A Schur complement for the three-state quantum Potts model on a tetrahedron

The bonds ⟨ij⟩ are 1–2, 1–3, 1–4, 2–3, 2–4, 3–4. Each site has one of three colours. A bond with equal colours has energy J, and each change of one site's colour has amplitude −h. Enclose the lowest eigenvalue E₀ for
  (a) J = 3; h = 2
  (b) J = 4; h = 3

Bounds, including intermediate ones, are rounded outwards (lower ones down, upper ones up). Percentages come from the rounded numbers as printed.

(a) No off-diagonal element is positive, so by Perron–Frobenius some ground state is nonnegative and has every symmetry. Up to the site permutations (1 2 3 4) and (1 2), and renaming the colours, the amplitudes (with their weights) are ψ₁ on AAAA (3), ψ₂ on AAAB (24), ψ₃ on AABB (18), ψ₄ on AABC (36). The weight w counts the configurations that share an amplitude. H is symmetric for the squared norm Σ wψ², and ⟨H⟩ = Σ wψ(Hψ)/Σ wψ². On the amplitudes, H acts as
  (Hψ)₁ = 18ψ₁ − 16ψ₂
  (Hψ)₂ = −2ψ₁ + 7ψ₂ − 6ψ₃ − 6ψ₄
  (Hψ)₃ = −8ψ₂ + 6ψ₃ − 8ψ₄
  (Hψ)₄ = −4ψ₂ − 4ψ₃ − 5ψ₄

Single out ψ₄, which has the lowest diagonal entry. Call its index a, and write Hₐₖ for the coefficient of ψₖ in (Hψ)ₐ. The block Q of the other amplitudes has no positive off-diagonal element. So for any positive vector u, it exceeds the diagonal matrix of the ratios dₖ = (Qu)ₖ/uₖ by a sum of squares. Eliminating those amplitudes then proves H ≥ E, if E is below every dₖ and Σₖ HₐₖHₖₐ/(dₖ − E) ≤ Hₐₐ − E. With u = (1, …, 1) the ratios are 2, −1, −2, and E = −10.98 passes:
  24/(−1 + 10.98) + 32/(−2 + 10.98) ≤ 5.9683 ≤ −5 + 10.98 = 5.98.

With u = (3, 4, 5) the ratios are −10/3, −2, −2/5, and E = −10.81 passes:
  24/(−2 + 10.81) + 32/(−2/5 + 10.81) ≤ 5.7982 ≤ −5 + 10.81 = 5.81.

For an upper bound, ψ = (2, 4, 5, 6) has Hψ = (−28, −42, −50, −66) and ⟨H⟩ = (−168 − 4032 − 4500 − 14256)/(12 + 384 + 450 + 1296) = −3826/357 ≤ −10.7170. Second-order perturbation theory, Hₐₐ − Σₖ HₐₖHₖₐ/(Hₖₖ − Hₐₐ), gives −5 − 2 − 32/11 ≈ −9.909, provably too high.

Hence −10.81 ≤ E₀ ≤ −10.7170, a gap of 0.68% of the trial energy's depth below the best unsymmetrized configuration (at 3). Numerically (uncertified) E₀ ≈ −10.7284, so the lower bound has 88% of the slack.

(b) Now
  (Hψ)₁ = 24ψ₁ − 24ψ₂
  (Hψ)₂ = −3ψ₁ + 9ψ₂ − 9ψ₃ − 9ψ₄
  (Hψ)₃ = −12ψ₂ + 8ψ₃ − 12ψ₄
  (Hψ)₄ = −6ψ₂ − 6ψ₃ − 8ψ₄

Single out ψ₄. With u = (1, …, 1) the ratios are 0, −3, −4, and E = −17.24 passes:
  54/(−3 + 17.24) + 72/(−4 + 17.24) ≤ 9.2303 ≤ −8 + 17.24 = 9.24.

With u = (5, 8, 9) the ratios are −72/5, −3, −8/3, and E = −16.93 passes:
  54/(−3 + 16.93) + 72/(−8/3 + 16.93) ≤ 8.9245 ≤ −8 + 16.93 = 8.93.

For an upper bound, ψ = (2, 4, 5, 6) has Hψ = (−48, −69, −80, −102) and ⟨H⟩ = (−288 − 6624 − 7200 − 22032)/(12 + 384 + 450 + 1296) = −2008/119 ≤ −16.8739. Second-order perturbation theory gives −8 − 54/17 − 9/2 ≈ −15.676, provably too high.

Hence −16.93 ≤ E₀ ≤ −16.8739, a gap of 0.27% of the trial energy's depth below the best unsymmetrized configuration (at 4). Numerically E₀ ≈ −16.8880, so the lower bound has 75% of the slack.